Two electrons around a nucleus of mass 1, L = 1 with even parity: for which nuclear charges is there provably no bound state?

Electrons 1 and 2 move around a nucleus of mass 1, particle 3, whose charge Z > 0 need not be whole. Masses are in units of the electron's. The distances of 1 and 2 from the nucleus are a and b, and from each other u. ∇ acts on the coordinates of all three, and the centre of mass is at rest. E is the bottom of the spectrum for states with orbital angular momentum 1 and even parity. In units of 1/Z bohr and Z² hartree, with λ = 1/Z,
  H = −∇²/2 + V, with V = −1/a − 1/b + λ/u.
With electron 2 in its lowest p orbital (this symmetry rules out an s orbital) and electron 1 far away, the energy is E₀ = −1/16, so E ≤ E₀. The task is to prove that E = E₀, so that nothing lies below this threshold, for as small a λ as possible, and without a basis set. For λ < 1 the far particle feels a net Coulomb attraction, which always binds it, so no proof can pass λ = 1. Variational calculations at six values of λ > 1 find no bound state (computed).

The configurations are |a − b| ≤ u ≤ a + b. The cosines of the triangle's angles at 1, 2 and 3 are c₁ = (a² + u² − b²)/(2au), c₂ = (b² + u² − a²)/(2bu) and c = (a² + b² − u²)/(2ab). The Cartesian coordinates x₁, y₁, x₂, y₂ are measured from 3. If E < E₀, the lowest state with angular momentum 0 about the z axis is unique and has no nodes beyond those that its symmetry forces, so it is χ times a function of a, b and u that is symmetric in a and b, where χ = x₁y₂ − y₁x₂. As ∇²χ = 0, ∇²(χf) = χΔf, where Δf = ∇²f + 2∇χ·∇f/χ. Then
  |∇a|² = 2, |∇b|² = 2, |∇u|² = 2, ∇a·∇b = c, ∇a·∇u = c₁, ∇b·∇u = c₂, Δa = 8/a, Δb = 8/b, Δu = 8/u.

The local energy of φ = χ exp(−S₀ − S) is
  W = Hφ/φ = V + Δ(S₀ + S)/2 − |∇(S₀ + S)|²/2.
For any state ψ of this form, integration by parts gives ⟨ψ|H − W|ψ⟩ = ∫|∇ψ − ψ∇φ/φ|²/2 ≥ 0, so E ≥ inf W (Barta's inequality), and φ need not be normalizable. Here S must be finite inside the region. It may have cusps, but no kink across a surface, which would add a delta function to W. There is nothing to spare far away, so as a → ∞, φ must decay in b exactly as the orbital does, as exp(−b/4). So fix S₀ = ab/(4(a + b)), which does that for either electron, and allow only terms in S that do not disturb it. Write
  u(W − E₀) = M + λ,
where M does not depend on λ. Then E = E₀ whenever λ ≥ −inf M. M is concave in the coefficients of S, so optimizing them is a convex problem with one constraint for each configuration, and only a few constraints are active. Adding a multiple of f to S changes M at the rate u(Δf/2 − ∇(S₀ + S)·∇f). It can raise the best bound by at most its coefficient times the sum of these rates, weighted by the active constraints' Lagrange multipliers. Limits are for ε → 0⁺. Where M diverges, the constraint is that its leading coefficient is not negative, and the rates are those of that coefficient. The rates use the printed coefficients. Multipliers and optimized values are only computed. The multipliers add up to 1, apart from those where M diverges, and negligible ones are left out. “Proved” means that M ≥ the bound, with its denominators cleared, was verified rigorously for all configurations by Bernstein subdivision. Proved bounds on M are rounded down, and the final limit on Z is rounded to the safe side.

With S = 0,
  M = −u/a − u/b + u/16 + u(4a⁴ + 3a³b + 3ab³ − abu² + 4b⁴)/(4ab(a + b)³) − u(2a⁴ + a³b + ab³ − abu² + 2b⁴)/(32(a + b)⁴).
Start with S = α ln(10 + a + b).
With α = 2, M ≥ −2.18 is proved, which covers λ ≥ 2.18.
At the optimum, the active constraint is:
  (1) a = 1/ε + 5.3, b = 5.3, u = 1/ε (particle 1 far away, in line on the same side of 3): M → α/212 − 87/40, multiplier 1

Each new term comes from a scan of simple ones, whose constants, like that in the starting S, are sized from a computed bound state of a related system. Every candidate in turn is added, with all the coefficients roughly optimized, and one is picked by how much it narrows the gap to λ = 1, with a penalty for a long Δf. The other candidates shown are sampled afterwards, favouring those that gain, but leaving out any that beat it or nearly tie. Pairs of the candidates shown are tried too, though some may be skipped. A pair is kept only if it looks clearly better than those tried that include the term picked and have no tiny coefficient. The search also tries dropping a term that it added earlier, or changing any constant in it. These tries are reported only when they are adopted.

Round 1. About 60 candidates are tried for a term βf, including these:
  f = ln(50 + u), Δf = 8/(u(50 + u)) − 2/(50 + u)².
  f = abu/(20 + a + b)³.
  f = a²b²/(10 + a + b)³, Δf = 20a²/(10 + a + b)³ + 20b²/(10 + a + b)³ + 8abc/(10 + a + b)³ − 12a²b(4 + c)/(10 + a + b)⁴ − 12ab²(4 + c)/(10 + a + b)⁴ + 24a²b²(2 + c)/(10 + a + b)⁵.
  f = ln(5 + u), Δf = 8/(u(5 + u)) − 2/(5 + u)².
With all the coefficients optimized again:
  f | rate at (1) | best β | bound
  ln(50 + u) | 0.25 | 3.4 | −1.55
  abu/(20 + a + b)³ | 0.25 | 2.8 | −1.84
  a²b²/(10 + a + b)³ | 4.7 | 0.18 | −1.61
  ln(5 + u) | 0.25 | 2.4 | −1.65
Keep ln(50 + u), so that S = α ln(10 + a + b) + β ln(50 + u).
With β = 3 and α = 3, M ≥ −1.57 is proved, which covers λ ≥ 1.57.
At the optimum, the active constraints are:
  (1) a = 160, b = 7, u = 157.8 (70° apart as seen from 3): multiplier 0.88
  (2) a = 1/ε + 7.1, b = 7.1, u = 1/ε + 14.2 (particle 1 far away, in line on opposite sides of 3): M → 89α/284 − β/4 − 69/40, multiplier 0.12

Round 2. About 60 candidates are tried for a term γf, including these:
  f = 1/(50 + u), Δf = 4/(50 + u)³ − 8/(u(50 + u)²).
  f = abu/(10 + a + b)³.
  f = (a² + b² − u²)/(20 + a + b)³.
  f = a²b²/(10 + a + b)³.
  f = (a − b)²/((10 + a + b)(10 + u)).
  f = ab(a² + b² − u²)/(10 + a + b)³.
  f = ln(1000 + a² + b²), Δf = 4(10000 + 7a² + 7b² + u²)/(1000 + a² + b²)².
With all the coefficients optimized again:
  f | rates at (1), (2) | weighted sum | best γ | bound
  1/(50 + u) | −0.00015, 0 | −0.00013 | no gain (meaning under about 1% of what is left to gain)
  abu/(10 + a + b)³ | 0.031, 0.063 | 0.035 | 1.9 | −1.51
  (a² + b² − u²)/(20 + a + b)³ | −0.0013, 0 | −0.0011 | −22 | −1.54
  a²b²/(10 + a + b)³ | 1.9, 2.9 | 2.0 | 0.18 | −1.32
  (a − b)²/((10 + a + b)(10 + u)) | −0.28, 0.31 | −0.21 | −0.57 | −1.50
  ab(a² + b² − u²)/(10 + a + b)³ | −0.56, 2.2 | −0.23 | no gain
  ln(1000 + a² + b²) | −0.19, 0.5 | −0.11 | −1.4 | −1.50
Keep a²b²/(10 + a + b)³, so that S = α ln(10 + a + b) + β ln(50 + u) + γa²b²/(10 + a + b)³.
With γ = 0.19, β = 2.6 and α = 2.6, M ≥ −1.34 is proved, which covers λ ≥ 1.34.
At the optimum, the active constraints are:
  (1) a = 78.8, b = 8.3, u = 77.9 (81° apart as seen from 3): multiplier 0.56
  (2) a = 9.5, b = 9.5, u = 19 (in line on opposite sides of 3): multiplier 0.34
  (3) a = 1/ε + 12.6, b = 12.6, u = 1/ε + 0.6 (particle 1 far away, 18° apart as seen from 3): M → −53α/126 + 5β/21 − 2.6γ − 0.35, multiplier 0.08
  (4) a = 1/ε + 13, b = 13, u = 1/ε + 2 (particle 1 far away, 32° apart as seen from 3): M → −21α/52 + 11β/52 − 3γ − 1/4, multiplier 0.02

Round 3. About 60 candidates are tried for a term δf, including these:
  f = u/(10 + a + b)², Δf = 8/(u(10 + a + b)²) − 4(c₁ + c₂)/(10 + a + b)³ − 16u/(a(10 + a + b)³) − 16u/(b(10 + a + b)³) + 12u(2 + c)/(10 + a + b)⁴.
  f = u²/(20 + a + b)², Δf = 20/(20 + a + b)² − 16u²/(a(20 + a + b)³) − 16u²/(b(20 + a + b)³) − 8u(c₁ + c₂)/(20 + a + b)³ + 12u²(2 + c)/(20 + a + b)⁴.
  f = abu/(10 + a + b)³.
  f = a²b²/(20 + a + b)⁴, Δf = 20a²/(20 + a + b)⁴ + 20b²/(20 + a + b)⁴ + 8abc/(20 + a + b)⁴ − 16a²b(4 + c)/(20 + a + b)⁵ − 16ab²(4 + c)/(20 + a + b)⁵ + 40a²b²(2 + c)/(20 + a + b)⁶.
With all the coefficients optimized again:
  f | rates at (1), (2), (3), (4) | weighted sum | best δ | bound
  u/(10 + a + b)² | 0.0019, −0.017, 0, 0 | −0.0047 | −13 | −1.29
  u²/(20 + a + b)² | 0.11, −0.20, 1.3, 1.2 | 0.12 | 0.66 | −1.28
  abu/(10 + a + b)³ | −0.030, −0.036, −0.18, −0.19 | −0.047 | −2.1 | −1.26
  a²b²/(20 + a + b)⁴ | 0.0023, 0.0012, 0, 0 | 0.0017 | 20 | −1.32
Keep abu/(10 + a + b)³, so that S = α ln(10 + a + b) + β ln(50 + u) + γa²b²/(10 + a + b)³ + δabu/(10 + a + b)³.
With δ = −2, γ = 0.25, β = 2.5 and α = 2.5, M ≥ −1.29 is proved, which covers λ ≥ 1.29.
At the optimum, the active constraints are:
  (1) a = 46.4, b = 6.8, u = 45.2 (76° apart as seen from 3): multiplier 0.92
  (2) a = 8.9, b = 8.7, u = 17 (150° apart as seen from 3): multiplier 0.08
  (3) a = 1/ε² + 1/ε, b = 1/ε, u = 1/ε² (both far away, in line on the same side of 3): εM → 1/4 − γ, multiplier 0.7

Round 4. About 60 candidates are tried for a term ηf, including these:
  f = (a² + b² − u²)/(10 + a + b)², Δf = 20/(10 + a + b)² − 16(a² + b² − u²)/(a(10 + a + b)³) − 16(a² + b² − u²)/(b(10 + a + b)³) − 8a(2 + c)/(10 + a + b)³ − 8b(2 + c)/(10 + a + b)³ + 8u(c₁ + c₂)/(10 + a + b)³ + 12(2 + c)(a² + b² − u²)/(10 + a + b)⁴.
  f = ab/(20 + a + b)², Δf = 8a/(b(20 + a + b)²) + 8b/(a(20 + a + b)²) + 2c/(20 + a + b)² − 4a(6 + c)/(20 + a + b)³ − 4b(6 + c)/(20 + a + b)³ + 12ab(2 + c)/(20 + a + b)⁴.
  f = (a² + b² − u²)/(20 + a + b)², Δf = 20/(20 + a + b)² − 16(a² + b² − u²)/(a(20 + a + b)³) − 16(a² + b² − u²)/(b(20 + a + b)³) − 8a(2 + c)/(20 + a + b)³ − 8b(2 + c)/(20 + a + b)³ + 8u(c₁ + c₂)/(20 + a + b)³ + 12(2 + c)(a² + b² − u²)/(20 + a + b)⁴.
  f = (a − b)²/(20 + u)², Δf = 16(a − b)/(a(20 + u)²) − 16(a − b)/(b(20 + u)²) + 4(2 − c)/(20 + u)² − 16(a − b)²/(u(20 + u)³) + 8(a − b)(c₂ − c₁)/(20 + u)³ + 12(a − b)²/(20 + u)⁴.
  f = ln(100 + a + b), Δf = 8/(a(100 + a + b)) + 8/(b(100 + a + b)) − 2(2 + c)/(100 + a + b)².
With all the coefficients optimized again:
  f | rates at (1), (2), (3) | weighted sum | best η | bound
  (a² + b² − u²)/(10 + a + b)² | −0.13, 0.46, 0 | −0.083 | −0.58 | −1.228
  ab/(20 + a + b)² | 0.012, 0.0087, 0 | 0.012 | 6.3 | −1.192
  (a² + b² − u²)/(20 + a + b)² | −0.092, 0.23, 0 | −0.066 | −0.77 | −1.212
  (a − b)²/(20 + u)² | −0.13, 0.071, 0 | −0.11 | −0.73 | −1.205
  ln(100 + a + b) | −0.0031, 0.069, 0 | 0.0027 | no gain
Keep ab/(20 + a + b)², so that S = α ln(10 + a + b) + β ln(50 + u) + γa²b²/(10 + a + b)³ + δabu/(10 + a + b)³ + ηab/(20 + a + b)².
With η = 7, δ = −9, γ = 0.25, β = 2.7 and α = 2.1, M ≥ −1.2 is proved, which covers λ ≥ 1.2.
At the optimum, the active constraints are:
  (1) a = 50.7, b = 8.3, u = 48 (67° apart as seen from 3): multiplier 0.8
  (2) a = 6.3, b = 6.2, u = 12.5 (in line on opposite sides of 3): multiplier 0.13
  (3) a = 1/ε + 11.4, b = 11.4, u = 1/ε + 22.8 (particle 1 far away, in line on opposite sides of 3): M → 23α/228 − β/4 − 7γ/5 − 17δ/114 − 17η/114 − 13/20, multiplier 0.04
  (4) a = 1/ε + 13.4, b = 13.4, u = 1/ε + 26.8 (particle 1 far away, in line on opposite sides of 3): M → 13α/268 − β/4 − 17γ/5 − 27δ/134 − 27η/134 − 3/20, multiplier 0.03
  (5) a = 160 + ε, b = ε, u = 160 (particle 2 at 3, in line on the same side of 3): εM → 64α/17 + 16384δ/4913 + 256η/81, multiplier 0.0083

Round 5. About 60 candidates are tried for a term ζf, including these:
  f = a²b²/(a + b)³, Δf = 2(9a⁴ − 6a²b² + a²u² − 4abu² + 9b⁴ + b²u²)/(a + b)⁵.
  f = (a² + b² − u²)/(100 + a + b)².
  f = ab/(300 + a² + b²).
  f = 1/(50 + u).
  f = 1/(100 + a + b), Δf = −8/(a(100 + a + b)²) − 8/(b(100 + a + b)²) + 4(2 + c)/(100 + a + b)³.
  f = ab(a² + b² − u²)/(20 + a + b)⁴.
With all the coefficients optimized again:
  f | rates at (1), (2), (3), (4), (5) | weighted sum | best ζ | bound
  a²b²/(a + b)³ | 0.218, −0.0459, −1.4, −3.4, 0 | 0.010 | no gain
  (a² + b² − u²)/(100 + a + b)² | −0.037, 0.016, 1, 1, 0 | 0.042 | 0.24 | −1.188
  ab/(300 + a² + b²) | −0.019, 0.090, −0.15, −0.20, 4.0 | 0.018 | 0.43 | −1.186
  1/(50 + u) | −0.00023, 0.00029, 0, 0, 0 | −0.00015 | −40 | −1.188
  1/(100 + a + b) | 0.00033, −0.00087, 0, 0, −0.0095 | 0.000072 | 280 | −1.182
  ab(a² + b² − u²)/(20 + a + b)⁴ | −0.0084, 0.0065, 0, 0, 0 | −0.0059 | −13 | −1.154
Keep ab(a² + b² − u²)/(20 + a + b)⁴, so that S = α ln(10 + a + b) + β ln(50 + u) + γa²b²/(10 + a + b)³ + δabu/(10 + a + b)³ + ηab/(20 + a + b)² + ζab(a² + b² − u²)/(20 + a + b)⁴.
With ζ = −14, η = 13, δ = −14.4, γ = 0.2, β = 1.9 and α = 2.1, M ≥ −1.159 is proved, which covers λ ≥ 1.159.
The search went further, but those steps are left out, as each gained little or was not proved.

In all, S = 2.1 ln(10 + a + b) + 1.9 ln(50 + u) + 0.2a²b²/(10 + a + b)³ − 14.4abu/(10 + a + b)³ + 13ab/(20 + a + b)² − 14ab(a² + b² − u²)/(20 + a + b)⁴
proves that no such state lies below the threshold if Z ≤ 0.862.